Positive kernels for the spin-½ chain with XX couplings (1/r)(3/4)^(r − 1) and short-range Ising bonds

Each site n ∈ ℤ has a spin Sₙ of length ½ (ħ = 1), and

H = Σₙ Σᵣ J(r) (SˣₙSˣₙ₊ᵣ + SʸₙSʸₙ₊ᵣ) + Σₙ [−0.5 SᶻₙSᶻₙ₊₁],

with J(r) = (1/r)(3/4)^(r − 1) for every r ≥ 1. Bound the ground-state energy per site, e, with no cut-off on the range.

Bounds are rounded outwards (lower ones down, upper ones up), and each term of a lower bound, such as the self-energy, is rounded down. Gaps and percentages come from the printed numbers.

For a block of ℓ adjacent spins with total spin T, let Q(ℓ) = (Tˣ)² + (Tʸ)² ≥ 0. Summed over positions, it holds each pair at distance r < ℓ with weight 2(ℓ − r), and each [(Sˣₙ)² + (Sʸₙ)²] with weight ℓ. Since J = 1, 3/8, 3/16, 27/256, 81/1280, 81/2048, … is convex, the numbers a(ℓ) = [J(ℓ − 1) − 2J(ℓ) + J(ℓ + 1)]/2 are positive: a(4) = 51/2560, a(5) ≈ 0.00923, a(6) ≈ 0.00480, a(7) ≈ 0.00269, …. Per site, the sum of a(ℓ)Q(ℓ) over ℓ ≥ 4 is ½G(0) [(Sˣₙ)² + (Sʸₙ)²] + Σᵣ G(r) [SˣₙSˣₙ₊ᵣ + SʸₙSʸₙ₊ᵣ], where G equals J for r ≥ 3 and continues inwards along a straight line, G(2) = 69/256, G(1) = 45/128 and G(0) = 111/256. G is called a positive kernel because this operator is nonnegative. Odd blocks have half-integer spin and Q ≥ 1/2, so it is even at least (1/2)[a(5) + a(7) + …] ≥ 0.0068.

Taking that operator out of H leaves J − G = 83/128 at r = 1 and 27/256 at r = 2, the short-range terms, and the self-energy −(111/512) [(Sˣₙ)² + (Sʸₙ)²] = −111/1024. Apart from that constant, this is the sum of the translates of

K = (83/256) (Sˣ₁Sˣ₂ + Sʸ₁Sʸ₂ + Sˣ₂Sˣ₃ + Sʸ₂Sʸ₃) + (27/256) (Sˣ₁Sˣ₃ + Sʸ₁Sʸ₃) − (1/4) (Sᶻ₁Sᶻ₂ + Sᶻ₂Sᶻ₃),

and so at least K's lowest level per site. The sectors of K begin at −0.14322 for total Sᶻ = ±½ (3 states) and −0.125 for ±3/2 (1). So e ≥ −0.1433 − 0.1084 + 0.0068 = −0.2449.

A matrix-product state of bond dimension 24, with blocks of over 49 spins bounded piecewise by Cauchy–Schwarz, gives e ≤ −0.2142. It has ⟨Q(4)⟩ = 0.56, ⟨Q(5)⟩ = 0.79, ⟨Q(6)⟩ = 0.74, ⟨Q(7)⟩ = 0.94 and ⟨Q(12)⟩ = 1.23. Its Σ a(ℓ)[⟨Q(ℓ)⟩ − min Q(ℓ)] over 4 ≤ ℓ ≤ 49 is 0.0226, which is 74% of the gap from −0.2142 down to −0.2449.

Using only blocks with ℓ ≥ 6 gives G(0), …, G(4) ≈ 0.1819, 0.1582, 0.1345, 0.1107, 0.0870, so J − G ≈ 0.8418, 0.2405, 0.0768, 0.0185. Sharing each remaining term unevenly among its copies on five spins gives

K = 0.16 (Sˣ₁Sˣ₂ + Sʸ₁Sʸ₂) + 0.2609 (Sˣ₂Sˣ₃ + Sʸ₂Sʸ₃) + 0.2609 (Sˣ₃Sˣ₄ + Sʸ₃Sʸ₄) + 0.16 (Sˣ₄Sˣ₅ + Sʸ₄Sʸ₅) + 0.1 (Sˣ₁Sˣ₃ + Sʸ₁Sʸ₃) + 0.0405 (Sˣ₂Sˣ₄ + Sʸ₂Sʸ₄) + 0.1 (Sˣ₃Sˣ₅ + Sʸ₃Sʸ₅) + 0.0384 (Sˣ₁Sˣ₄ + Sʸ₁Sʸ₄) + 0.0384 (Sˣ₂Sˣ₅ + Sʸ₂Sʸ₅) + 0.0185 (Sˣ₁Sˣ₅ + Sʸ₁Sʸ₅) − 0.08 Sᶻ₁Sᶻ₂ − 0.17 Sᶻ₂Sᶻ₃ − 0.17 Sᶻ₃Sᶻ₄ − 0.08 Sᶻ₄Sᶻ₅.

The sectors of K begin at −0.1853 for total Sᶻ = ±½, −0.164 for ±3/2 and −0.125 for ±5/2. So e ≥ −0.1853 − 0.0455 (self-energy) + 0.0021 (odd blocks) − 0.0001 (rounding of the couplings) = −0.2288.

Below, couplings that fit in a cluster are bounded by minimizing over density matrices with equal left and right marginals. The longer ones are each set to their least value, −0.5 J(r), or absorbed in a kernel that equals J at those distances. It is the straight line, or an optimized one that may hold any squares of weighted sums of 25 adjacent spins and reweight the odd blocks. A gap is the distance to −0.2142 as a fraction of |e| ≈ 0.2142.

spins | ΣJ beyond the cluster | bond by bond | gap | straight line | gap | optimized | gap | its time
3 | 0.47 | −0.436 | 104% | −0.2449 | 14% | −0.241 | 13% | 0.2 s
4 | 0.29 | −0.408 | 90% | −0.240 | 12% | −0.239 | 12% | 0.3 s
5 | 0.18 | −0.304 | 42% | −0.2286 | 6.7% | −0.227 | 6.0% | 0.3 s
6 | 0.12 | −0.293 | 37% | −0.227 | 6.0% | −0.227 | 6.0% | 0.5 s
7 | 0.078 | −0.255 | 19% | −0.2219 | 3.6% | −0.2209 | 3.1% | 0.8 s
8 | 0.052 | −0.250 | 17% | −0.2210 | 3.2% | −0.2207 | 3.0% | 4 s

Altogether −0.2207 ≤ e ≤ −0.2142. The lower bound comes from the table's optimized entry for eight spins, by a separate certificate that is not printed. On eight spins the optimized kernel leaves a gap of 0.0065, 5.5 times smaller than the 0.0358 from bounding far bonds one by one. The kernels there, and the uncertified means of SˣₙSˣₙ₊ᵣ + SʸₙSʸₙ₊ᵣ, are:

r | J | straight-line G | optimized G | mean with the optimized G | in the trial state
0 | – | 0.061 | 0.046 | – | –
1 | 1.0 | 0.056 | 0.042 | −0.326 | −0.318
2 | 0.38 | 0.050 | 0.036 | 0.220 | 0.209
3 | 0.19 | 0.044 | 0.032 | −0.209 | −0.183
4 | 0.11 | 0.039 | 0.029 | 0.194 | 0.157
5 | 0.063 | 0.033 | 0.027 | −0.209 | −0.143
6 | 0.040 | 0.028 | 0.025 | 0.220 | 0.131
7 | 0.025 | 0.022 | 0.022 | −0.326 | −0.122